24 spin-polarized electrons on Haldane's sphere at 2l = 40 with gate-screened repulsion

N = 24 spin-polarized electrons share the 41 orbitals of one Landau level on a sphere, a finite shell with l = 20. That is one flux quantum below the value 2l = (5/3) N + 1 of Jain's ν = 3/5 state. With n_m the number of pairs of angular momentum 2l − m (m odd), and Haldane's pseudopotentials V_m as coefficients,
H = 0.3597 n₁ + 0.1951 n₃ + 0.1393 n₅ + 0.1099 n₇ + 0.0916 n₉ + 0.079 n₁₁ + 0.0699 n₁₃ + 0.063 n₁₅ + 0.0576 n₁₇ + 0.0534 n₁₉ + 0.05 n₂₁ + 0.0472 n₂₃ + 0.045 n₂₅ + 0.0432 n₂₇ + 0.0417 n₂₉ + 0.0406 n₃₁ + 0.0397 n₃₃ + 0.039 n₃₅ + 0.0385 n₃₇ + 0.0383 n₃₉.
These are the rounded values for 1/r − 1/√(r² + 100) (in units of e²/εℓ) in the n = 0 Landau level, with r the chord in magnetic lengths ℓ and radius √20. There is no neutralizing background. Bound the ground-state energy E.

Bounds are rounded outwards (lower ones down, upper ones up), and the certificate's constant down. Gaps come from the printed numbers.

The 20 numbers n_m ≥ 0 sum to 276. Spread evenly over the pair states they give 30.999, the mean energy of all 1.5×10¹¹ states. The occupations 10001111111100000001111111111000000111110 of the L_z orbitals give E ≤ 29.558. An unrestricted determinant (0.7 s) gives E ≤ 29.327. Gaps to the best upper bound are given as shares of the 1.672 gained below that mean.

Minimizing ⟨H⟩ over mean n_m, under conditions that every state obeys, bounds E from below. The rank-k density multipole has the square G_k = 24 + 2 Σ R_k(m) n_m ≥ 0, where the 6j symbol in R_k(m) = 41(−1)^m{20 20 40−m; 20 20 k} makes it a polynomial in x = (40 − m)(41 − m)/840 − 1: R₁ = x, R₂ = (840 x² + x − 280)/559. The 17 holes form h_m = n_m − (7/41) w_m ≥ 0 pairs in a channel of w_m states, so n₁ ≥ 553/41, n₃ ≥ 525/41, n₅ ≥ 497/41 and so on.
With G₁ alone, the minimum 20.338 has n₁₁ ≈ 114.95 and n₁₃ ≈ 161.05, where R₁ ≈ 0.036, −0.100 and G₁ = 0. Dually, with rounded multipliers, every V_m ≥ 0.0766 + 0.0671 R₁, and Σ R_k n_m ≥ −12, so E ≥ 276·0.0766 − 12·0.0671 ≥ 20.336.
With G₁ and G₂ alone, the minimum 23.816 has n₇ ≈ 118.27, n₉ ≈ 89.64 and n₃₉ ≈ 68.09, where R₂ ≈ −0.331, −0.451, 0.993 and G₁ = G₂ = 0. Dually, again with rounded multipliers, every V_m ≥ 0.0917 + 0.0899 R₁ + 0.0364 R₂, so E ≥ 276·0.0917 − 12·0.1263 ≥ 23.793.
With G₁, …, G₃ alone, the minimum 26.062 has n₃ ≈ 0.976, n₅ ≈ 138.13, n₂₁ ≈ 60.14 and n₂₃ ≈ 76.75, where R₃ ≈ −0.243, −0.439, 0.413, 0.314 and G₁ = G₂ = G₃ = 0.
With G₁, …, G₄ alone, the minimum 27.235 has n₃ ≈ 51.05, n₅ ≈ 60.11, n₁₇ ≈ 130.57, n₁₉ ≈ 4.58 and n₃₉ ≈ 29.69, where R₄ ≈ −0.430, −0.300, −0.001, −0.202, 0.976 and G₁ = G₂ = G₃ = G₄ = 0.
Each row gives the bound, and the multipole that its minimum violates most, both from unrounded n_m.
conditions | E ≥ | gap | worst multipole | time
G_k, k ≤ 1 | 20.338 | 538% | G₂ = −247 | <1 ms
G_k, k ≤ 2 | 23.816 | 330% | G₃ = −255 | <1 ms
G_k, k ≤ 3 | 26.062 | 195% | G₄ = −168 | 1 ms
G_k, k ≤ 4 | 27.235 | 125% | G₅ = −148 | 2 ms
G_k, k ≤ 5 | 27.691 | 98% | G₆ = −107 | 3 ms
G_k, k ≤ 6 | 28.112 | 73% | G₁₅ = −96 | 4 ms
G_k, k ≤ 8 | 28.226 | 66% | G₁₃ = −24 | 6 ms
G_k, k ≤ 10 | 28.226 | 66% | G₁₁ = −27 | 8 ms
G_k, k ≤ 12 | 28.231 | 66% | G₁₃ = −41 | 10 ms
G_k, k ≤ 16 | 28.311 | 61% | G₁₇ = −30 | 30 ms
G_k, k ≤ 20 | 28.370 | 57% | G₂₇ = −11 | 60 ms
G_k, k ≤ 28 | 28.373 | 57% | G₃₆ = −5.7 | 0.1 s
G_k, k ≤ 40 | 28.375 | 57% | all ≥ 0 | 0.2 s
all G_k, holes | 28.575 | 45% | all ≥ 0 | 0.4 s
Onsager's choice, subtracting the potential's own multipole expansion, gives 25.703 (gap 217%).

A rounded certificate for the full linear program subtracts
0.0664 G₁ + 0.0458 G₂ + 0.0257 G₃ + 0.0113 G₄ + 0.0033 G₅ + 0.0005 G₁₆ + 0.0004 G₁₇ + 0.0004 G₁₈ + 0.0001 G₃₀ + 0.0629 h₁ + 0.0005 h₇ + 0.0012 h₉ + 0.0003 h₁₉ + 0.0005 h₂₁ + 0.0003 h₂₃ + 0.0008 h₃₅ + 0.001 h₃₇ + 0.0005 h₃₉
from H, leaving the constant −2.816313 and pair energies ≥ 0.113685. So E ≥ 276·0.113685 − 2.816313 ≥ 28.560. The best trial state's excess of 0.767 over that sits, by unrounded values, in h₁ (45%), G₃ (14%), G₂ (14%), G₄ (10%), G₁ (7%) and G₅ (4%), with the other 6% in smaller terms. The unrounded certificate, which isn't printed, proves the stronger 28.575.

For cubic O, O†O + OO† has no three-body part, so it constrains the n_m too. Its positivity for O = a†a†a† (T1: 55 blocks up to 7×7, 0.2 s) gives 28.609 (gap 43%). Adding O = a†a†a (T2: 59 blocks up to 20×20, 0.6 s) gives 28.823 (gap 30%). In all, 28.823 ≤ E ≤ 29.327, with the lower bound from the run with T2, whose own certificate isn't printed.

The mean n_m for m ≤ 19 at each optimum, and the structure factor from all the unrounded n_m (uncertified):
m | x | spread evenly | linear program | + T1, T2 | best trial
1 | 0.86 | 26.59 | 13.49 | 15.10 | 18.95
3 | 0.67 | 25.24 | 33.05 | 35.34 | 28.97
5 | 0.50 | 23.90 | 39.29 | 25.52 | 27.24
7 | 0.34 | 22.55 | 11.44 | 18.56 | 20.72
9 | 0.18 | 21.20 | 10.76 | 18.95 | 18.70
11 | 0.04 | 19.86 | 19.67 | 21.17 | 19.88
13 | −0.10 | 18.51 | 23.88 | 21.32 | 20.82
15 | −0.23 | 17.17 | 28.66 | 19.26 | 19.61
17 | −0.34 | 15.82 | 21.12 | 16.17 | 16.66
19 | −0.45 | 14.47 | 7.34 | 13.51 | 13.64
G_k/24 for k = 1, …, 12, linear program: 0, 0, 0, 0, 0, 0.10, 2.98, 1.06, 0.04, 0.75, 0.39, 0.63.
+ T1, T2: 0.00, 0.02, 0.06, 0.13, 0.23, 0.43, 1.41, 1.21, 0.92, 0.71, 0.55, 0.42.
Best trial: 0.03, 0.10, 0.18, 0.27, 0.38, 0.48, 1.22, 0.77, 0.56, 0.59, 0.54, 0.51.

Adding ⟨H⟩ ≤ 29.327 and extremizing each quantity proves that every ground state has 14.92 ≤ ⟨n₁⟩ ≤ 21.57, 17.89 ≤ ⟨n₃⟩ ≤ 37.76, 2.37 ≤ ⟨G₇⟩ ≤ 48.50 and G₁ ≤ 6.46. As L(L + 1) = 420 G₁, its angular momentum is L ≤ 51, out of a possible 204.